Lowest level of a quantum-well structure with 450 meV barriers

In this cross-section the outer rectangles reach to infinity. The inner columns are 4, 4 and 5 nm wide, and the inner rows, from the top, 4, 4 and 4 nm high.

  1    2    3    4    5
  6   [7]  [8]  [9]  10
 11  [12]  13  [14]  15
 16  [17]  18  [19] [20]
 21  [22]  23   24   25

Brackets mark the well material, with V = 0 and effective mass m = 0.025. Elsewhere V = 450 meV and m = 0.067. Bound the lowest level E of −∇·c∇ + V in the plane, where c = (38.1/m) meV·nm², and its binding energy below the continuum of the quantum wells. Where is the coarse lower bound's slack?

Bounds, including those on the binding energy, are rounded outwards (lower ones down, upper ones up). Gaps and binding energies come from the printed bounds.

In meV and nm, c = 1524 in the well and 568.7 outside. Motion along any one column or row costs at least that line's one-dimensional lowest level ε.

line | well widths | ε ≥
column 1, 6, 11, 16, 21 | no well | 450
column 2, 7, 12, 17, 22 | unbounded | 0
column 3, 8, 13, 18, 23 | 4 nm | 169.2
column 4, 9, 14, 19, 24 | 12 nm | 47.4
column 5, 10, 15, 20, 25 | 4 nm | 169.2
row 1, 2, 3, 4, 5 | no well | 450
row 6, 7, 8, 9, 10 | 13 nm | 42.4
row 11, 12, 13, 14, 15 | 4 nm and 5 nm | 135.5
row 16, 17, 18, 19, 20 | 4 nm and unbounded | 0
row 21, 22, 23, 24, 25 | 4 nm | 169.2

The outermost lines put the continuum's edge between 169.272 and 169.273. With ε as the potential along the other axis, and the smaller c throughout, the adiabatic bound is E ≥ 95.7 by columns and 78.1 by rows. Hard walls around a 5×12 nm rectangle give E ≤ 1524×169π²/3600 ≤ 706.2, too high to show binding.

Hersch's method gives each shared border its own number p, and adds p∫ψ² over that border to the energy on one side and −p∫ψ² on the other, which changes nothing in total. Each rectangle then separates into intervals with these Robin coefficients at their ends (c∂ψ/∂n + pψ = 0), and E is at least the lowest rectangle's level. The table gives each interval's two coefficients and its ground state, with rounded constants and coordinates measured within the rectangle, and adds up the exact levels, each rounded down.

rectangle | x ends: ground state | y ends: ground state | level ≥
1 | (open, −300): exp(0.528x) | (−290, open): exp(−0.510y) | 450 − 158.3 − 147.9 = 143.8
2 | (300, −60): sin(0.177x + 0.32) | (−430, open): exp(−0.756y) | 450 + 17.9 − 325.2 = 142.7
3 | (60, −10): cos(0.134x − 0.67) | (−420, open): exp(−0.739y) | 450 + 10.2 − 310.3 = 149.9
4 | (10, 270): sin(0.237(5−x) + 0.46) | (−440, open): exp(−0.774y) | 450 + 31.8 − 340.5 = 141.3
5 | (−270, open): exp(−0.475x) | (−320, open): exp(−0.563y) | 450 − 128.2 − 180.1 = 141.7
6 | (open, −450): exp(0.791x) | (10, 290): sin(0.282(4−y) + 0.51) | 450 − 356.2 + 45.2 = 139.0
7 | (450, −150): sin(0.126x + 0.40) | (130, 430): cos(0.275y − 0.30) | 24.2 + 115.1 = 139.3
8 | (150, −100): sin(0.0409x + 0.39) | (220, 420): cos(0.299y − 0.45) | 2.5 + 136.0 = 138.5
9 | (100, 460): cos(0.236x − 0.27) | (−70, 440): sin(0.188(4−y) + 0.58) | 84.7 + 54.0 = 138.7
10 | (−460, open): exp(−0.809x) | (60, 320): sin(0.335(4−y) + 0.54) | 450 − 372.2 + 63.7 = 141.5
11 | (open, −420): exp(0.739x) | (70, −10): cos(0.145y − 0.70) | 450 − 310.3 + 12.0 = 151.7
12 | (420, 240): cos(0.304x − 0.74) | (190, −130): sinh(0.0274y + 0.22) | 140.6 − 1.2 = 139.4
13 | (−240, −320): cosh(0.611x − 0.85) | (−10, −220): cosh(0.418y − 0.042) | 450 − 212.4 − 99.3 = 138.3
14 | (320, 280): cos(0.259x − 0.68) | (80, 70): cos(0.154y − 0.33) | 102.5 + 36.2 = 138.7
15 | (−280, open): exp(−0.492x) | (−300, −60): cosh(0.547(4−y) − 0.20) | 450 − 137.9 − 170.5 = 141.6
16 | (open, −410): exp(0.721x) | (70, −70): exp(0.123y) | 450 − 295.7 − 8.7 = 145.6
17 | (410, 360): cos(0.328x − 0.69) | (180, −190): cosh(0.128y + 1.6) | 163.8 − 25.2 = 138.6
18 | (−360, −420): cosh(0.771x − 1.2) | (190, 10): cos(0.250y − 0.93) | 450 − 338.0 + 35.4 = 147.4
19 | (420, 140): cos(0.242x − 0.85) | (440, −80): sin(0.182y + 0.56) | 89.5 + 50.4 = 139.9
20 | (−140, open): exp(−0.0919x) | (410, 300): cos(0.316y − 0.71) | −12.9 + 151.9 = 139.0
21 | (open, −410): exp(0.721x) | (open, −70): exp(0.123y) | 450 − 295.7 − 8.7 = 145.6
22 | (410, 340): cos(0.324x − 0.69) | (open, −180): exp(0.118y) | 159.9 − 21.3 = 138.6
23 | (−340, −280): cosh(0.649(4−x) − 0.99) | (open, −190): exp(0.334y) | 450 − 239.3 − 63.5 = 147.2
24 | (280, 40): sin(0.267x + 0.50) | (open, −440): exp(0.774y) | 450 + 40.3 − 340.5 = 149.8
25 | (−40, open): exp(−0.0703x) | (open, −410): exp(0.721y) | 450 − 2.9 − 295.7 = 151.4

Hence E ≥ 138.3, set by rectangle 13. Subdividing tightens this. Each row below uses the optimal p on its grid for the lower bound, and Rayleigh–Ritz with piecewise biquadratic functions for the upper one. Those end in exponential tails.

parts per inner side | per open side | numbers p | lower | upper | gap/binding | time
1 | 1 | 40 | 139.8 | 165.4 | 106% | 20 ms
2 | 2 | 180 | 143.6 | 146.8 | 13% | 50 ms
4 | 4 | 760 | 144.64 | 145.12 | 2.0% | 0.1 s
8 | 8 | 3120 | 144.92 | 145.05 | 0.54% | 0.6 s
16 | 17 | 13284 | 145.006 | 145.038 | 0.13% | 4.6 s

It binds by 24.234 to 24.267 meV (the table divides by the first), where the adiabatic bound allows 73.6 and the certificate 31.0.

With undivided rectangles, the best p makes all 25 levels equal, and their Lagrange multipliers act as probabilities. On the best trial state the 25 inequalities have a total slack of 145.038 − 139.8 ≈ 5.2. The shares, uncertified, are:

rectangle | multiplier | trial probability | slack
14 | 21.7% | 21.2% | 10.6%
9 | 14.6% | 15.5% | 5.6%
19 | 13.3% | 13.9% | 4.4%
20 | 15.2% | 10.9% | 10.0%
8 | 10.2% | 10.3% | 3.0%
7 | 4.4% | 5.1% | 2.2%
13 | 3.5% | 4.2% | 16.4%
12 | 3.3% | 4.0% | 2.6%
15 | 3.3% | 3.3% | 38.2%
17 | 1.3% | 1.8% | 0.1%
18 | 1.2% | 1.4% | 1.2%
4 | 1.1% | 1.2% | 0.3%
25 | 1.7% | 1.2% | 0.3%
24 | 1.0% | 1.1% | 0.5%
10 | 0.8% | 1.0% | 1.8%
3 | 1.0% | 1.0% | <0.1%
22 | 0.8% | 1.0% | 0.1%
23 | 0.2% | 0.2% | 1.9%
the other seven together | 1.4% | 1.7% | 0.8%